Sharing the field among bonds: the XYZ model in a field on a graph of five sites and seven bonds

Each site has a spin ½ with Pauli matrices X, Y, Z, and a string is a product of these. Enclose the lowest eigenvalue E₀ of
  (a) H = −4X₁X₂ − Y₁Y₂ + Z₁Z₂ − 3X₁X₃ − 2Y₁Y₃ − Z₁Z₃ − 3X₁X₄ − 2Y₁Y₄ − Z₁Z₄ − 4X₂X₅ − Y₂Y₅ − 3X₃X₄ + Z₃Z₄ − 4X₃X₅ − 4X₄X₅ − 8Z₁ − 8Z₂ − 2Z₃ − 2Z₄ − 6Z₅
  (b) H = −4X₁X₂ − Y₁Y₂ + Z₁Z₂ − 5X₁X₃ − 5X₁X₄ − 4X₂X₅ − Y₂Y₅ + Z₂Z₅ − 2X₃X₄ − 2Y₃Y₄ − 5X₃X₅ − 5X₄X₅ − Z₁ − Z₂ − 8Z₃ − 8Z₄ − Z₅
  (c) H = −2X₁X₂ − 2X₁X₃ − Y₁Y₃ − Z₁Z₃ − 2X₁X₄ − Y₁Y₄ − Z₁Z₄ − 2X₂X₅ − 3X₃X₄ − Y₃Y₄ − Z₃Z₄ − 2X₃X₅ − Y₃Y₅ − Z₃Z₅ − 2X₄X₅ − Y₄Y₅ − Z₄Z₅ − Z₁ − Z₂ − 2Z₃ − 2Z₄ − Z₅

Bounds are rounded outwards (lower ones down, upper ones up). Percentages come from the rounded numbers as printed.

(a) Giving each term its own lowest eigenvalue, E₀ ≥ −61. On one bond, ZZ = q = ±1 is conserved, so YY = −qXX and the second Z is q times the first. That leaves two anticommuting strings, so xXX + yYY + zZZ with fields −b and −b′ has the lowest level qz − √((x − qy)² + (b + qb′)²), listed below for q = 1 and then −1. Each site's field may be divided among its bonds so as to raise the total. Split H into the left sides of
  −4X₁X₂ − Y₁Y₂ + Z₁Z₂ − 3Z₁ − (7/2)Z₂ ≥ min(1 − √(3² + (13/2)²), −1 − √(5² + (1/2)²)) = 1 − √205/2
  −3X₁X₃ − 2Y₁Y₃ − Z₁Z₃ − 2Z₁ − Z₃ ≥ min(−1 − √(1² + 3²), 1 − √(5² + 1²)) = −1 − √10
  −3X₁X₄ − 2Y₁Y₄ − Z₁Z₄ − 3Z₁ − (1/2)Z₄ ≥ min(−1 − √(1² + (7/2)²), 1 − √(5² + (5/2)²)) = −1 − √53/2
  −4X₂X₅ − Y₂Y₅ − (9/2)Z₂ − Z₅ ≥ min(−√(3² + (11/2)²), −√(5² + (7/2)²)) = −√157/2
  −3X₃X₄ + Z₃Z₄ − Z₃ − Z₄ ≥ min(1 − √(3² + 2²), −1 − √(3² + 0²)) = −4
  −4X₃X₅ − (5/2)Z₅ ≥ min(−√(4² + (5/2)²), −√(4² + (5/2)²)) = −√89/2
  −4X₄X₅ − (1/2)Z₄ − (5/2)Z₅ ≥ min(−√(4² + 3²), −√(4² + 2²)) = −5
So E₀ ≥ −10 − √10 − √53/2 − √89/2 − √157/2 − √205/2 ≥ −34.9433.

For an upper bound, take these blocks side by side (unnormalized, with Z = 1 on ↑):
  5|↑↑⟩ − 2|↑↓⟩ − 2|↓↑⟩ + |↓↓⟩ on sites 1 and 2, with ⟨X₁⟩ = ⟨X₂⟩ = −12/17, ⟨Y₁⟩ = ⟨Y₂⟩ = 0, ⟨Z₁⟩ = ⟨Z₂⟩ = 12/17, ⟨X₁X₂⟩ = ⟨Z₁Z₂⟩ = 9/17, ⟨Y₁Y₂⟩ = −1/17
  7|↑↑⟩ − 4|↑↓⟩ − 5|↓↑⟩ + 3|↓↓⟩ on sites 3 and 5, with ⟨X₃⟩ = −94/99, ⟨Y₃⟩ = ⟨Y₅⟩ = 0, ⟨Z₃⟩ = 31/99, ⟨X₅⟩ = −86/99, ⟨Z₅⟩ = 49/99, ⟨X₃X₅⟩ = 82/99
  4|↑⟩ − 3|↓⟩ on site 4, with ⟨X₄⟩ = −24/25, ⟨Y₄⟩ = 0, ⟨Z₄⟩ = 7/25
A term's mean is the product of its parts' means in the blocks. This gives ⟨H⟩ = −4·(9/17) + 1/17 + 9/17 − 3·(−12/17)·(−94/99) − (12/17)·(31/99) − 3·(−12/17)·(−24/25) − (12/17)·(7/25) − 4·(−12/17)·(−86/99) − 3·(−94/99)·(−24/25) + (31/99)·(7/25) − 4·(82/99) − 4·(−24/25)·(−86/99) − 8·(12/17) − 8·(12/17) − 2·(31/99) − 2·(7/25) − 6·(49/99) ≤ −33.1903.

Hence −34.9433 ≤ E₀ ≤ −33.1903, a gap of 5.3% of the trial energy's depth below the spectrum's mean (at 0). Numerically (uncertified) E₀ ≈ −33.5269, so the lower bound has 81% of the slack.

(b) Term by term, E₀ ≥ −55. Split H into the left sides of
  −4X₁X₂ − Y₁Y₂ + Z₁Z₂ − Z₁ − (1/2)Z₂ ≥ min(1 − √(3² + (3/2)²), −1 − √(5² + (1/2)²)) = −1 − √101/2
  −5X₁X₃ − (5/2)Z₃ ≥ min(−√(5² + (5/2)²), −√(5² + (5/2)²)) = −5√5/2
  −5X₁X₄ − (7/2)Z₄ ≥ min(−√(5² + (7/2)²), −√(5² + (7/2)²)) = −√149/2
  −4X₂X₅ − Y₂Y₅ + Z₂Z₅ − (1/2)Z₂ − Z₅ ≥ −1 − √101/2
  −2X₃X₄ − 2Y₃Y₄ − (5/2)Z₃ − (3/2)Z₄ ≥ min(−√(0² + 4²), −√(4² + 1²)) = −√17
  −5X₃X₅ − 3Z₃ ≥ min(−√(5² + 3²), −√(5² + 3²)) = −√34
  −5X₄X₅ − 3Z₄ ≥ −√34
So E₀ ≥ −2 − 5√5/2 − √17 − 2√34 − √101 − √149/2 ≥ −39.5284.

For an upper bound, take these blocks side by side:
  4|↑↑⟩ − 4|↑↓⟩ − 4|↓↑⟩ + 3|↓↓⟩ on sites 1 and 2, with ⟨X₁⟩ = ⟨X₂⟩ = −56/57, ⟨Z₁⟩ = ⟨Z₂⟩ = 7/57, ⟨Y₂⟩ = 0, ⟨X₁X₂⟩ = 56/57, ⟨Y₁Y₂⟩ = 8/57, ⟨Z₁Z₂⟩ = −7/57
  2|↑↑⟩ − 2|↑↓⟩ − |↓↑⟩ + |↓↓⟩ on sites 3 and 5, with ⟨X₃⟩ = −4/5, ⟨Y₃⟩ = ⟨Y₅⟩ = ⟨Z₅⟩ = 0, ⟨Z₃⟩ = 3/5, ⟨X₅⟩ = −1, ⟨X₃X₅⟩ = 4/5
  2|↑⟩ − |↓⟩ on site 4, with ⟨X₄⟩ = −4/5, ⟨Y₄⟩ = 0, ⟨Z₄⟩ = 3/5
This gives ⟨H⟩ = −4·(56/57) − 8/57 − 7/57 − 5·(−56/57)·(−4/5) − 5·(−56/57)·(−4/5) − 4·(−56/57)·(−1) − 2·(−4/5)·(−4/5) − 5·(4/5) − 5·(−4/5)·(−1) − 7/57 − 7/57 − 8·(3/5) − 8·(3/5) ≤ −35.1080.

Hence −39.5284 ≤ E₀ ≤ −35.1080, a gap of 13% of the trial energy's depth below the spectrum's mean (at 0). Numerically E₀ ≈ −35.5471, so the lower bound has 90% of the slack.

(c) Term by term, E₀ ≥ −32. Split H into the left sides of
  −2X₁X₂ − Z₁ − (1/2)Z₂ ≥ min(−√(2² + (3/2)²), −√(2² + (1/2)²)) = −5/2
  −2X₁X₃ − Y₁Y₃ − Z₁Z₃ − (1/2)Z₃ ≥ min(−1 − √(1² + (1/2)²), 1 − √(3² + (1/2)²)) = −1 − √5/2
  −2X₁X₄ − Y₁Y₄ − Z₁Z₄ − Z₄ ≥ min(−1 − √(1² + 1²), 1 − √(3² + 1²)) = −1 − √2
  −2X₂X₅ − (1/2)Z₂ − (1/2)Z₅ ≥ min(−√(2² + 1²), −√(2² + 0²)) = −√5
  −3X₃X₄ − Y₃Y₄ − Z₃Z₄ − (1/2)Z₃ − Z₄ ≥ min(−1 − √(2² + (3/2)²), 1 − √(4² + (1/2)²)) = −7/2
  −2X₃X₅ − Y₃Y₅ − Z₃Z₅ − Z₃ ≥ −1 − √2
  −2X₄X₅ − Y₄Y₅ − Z₄Z₅ − (1/2)Z₅ ≥ −1 − √5/2
So E₀ ≥ −10 − 2√2 − 2√5 ≥ −17.3006.

For an upper bound, take these blocks side by side:
  3|↑⟩ − 2|↓⟩ on site 1, with ⟨X₁⟩ = −12/13, ⟨Y₁⟩ = 0, ⟨Z₁⟩ = 5/13
  4|↑↑⟩ − 3|↑↓⟩ − 3|↓↑⟩ + 2|↓↓⟩ on sites 2 and 5, with ⟨X₂⟩ = ⟨X₅⟩ = −18/19, ⟨Z₂⟩ = ⟨Z₅⟩ = 6/19, ⟨Y₅⟩ = 0, ⟨X₂X₅⟩ = 17/19
  5|↑↑⟩ − 3|↑↓⟩ − 3|↓↑⟩ + 2|↓↓⟩ on sites 3 and 4, with ⟨X₃⟩ = ⟨X₄⟩ = −42/47, ⟨Y₃⟩ = ⟨Y₄⟩ = 0, ⟨Z₃⟩ = ⟨Z₄⟩ = 21/47, ⟨X₃X₄⟩ = 38/47, ⟨Y₃Y₄⟩ = −2/47, ⟨Z₃Z₄⟩ = 11/47
This gives ⟨H⟩ = −2·(−12/13)·(−18/19) − 2·(−12/13)·(−42/47) − (5/13)·(21/47) − 2·(−12/13)·(−42/47) − (5/13)·(21/47) − 2·(17/19) − 3·(38/47) + 2/47 − 11/47 − 2·(−42/47)·(−18/19) − (21/47)·(6/19) − 2·(−42/47)·(−18/19) − (21/47)·(6/19) − 5/13 − 6/19 − 2·(21/47) − 2·(21/47) − 6/19 ≤ −16.2706.

Hence −17.3006 ≤ E₀ ≤ −16.2706, a gap of 6.3% of the trial energy's depth below the spectrum's mean (at 0). Numerically E₀ ≈ −16.3771, so the lower bound has 90% of the slack.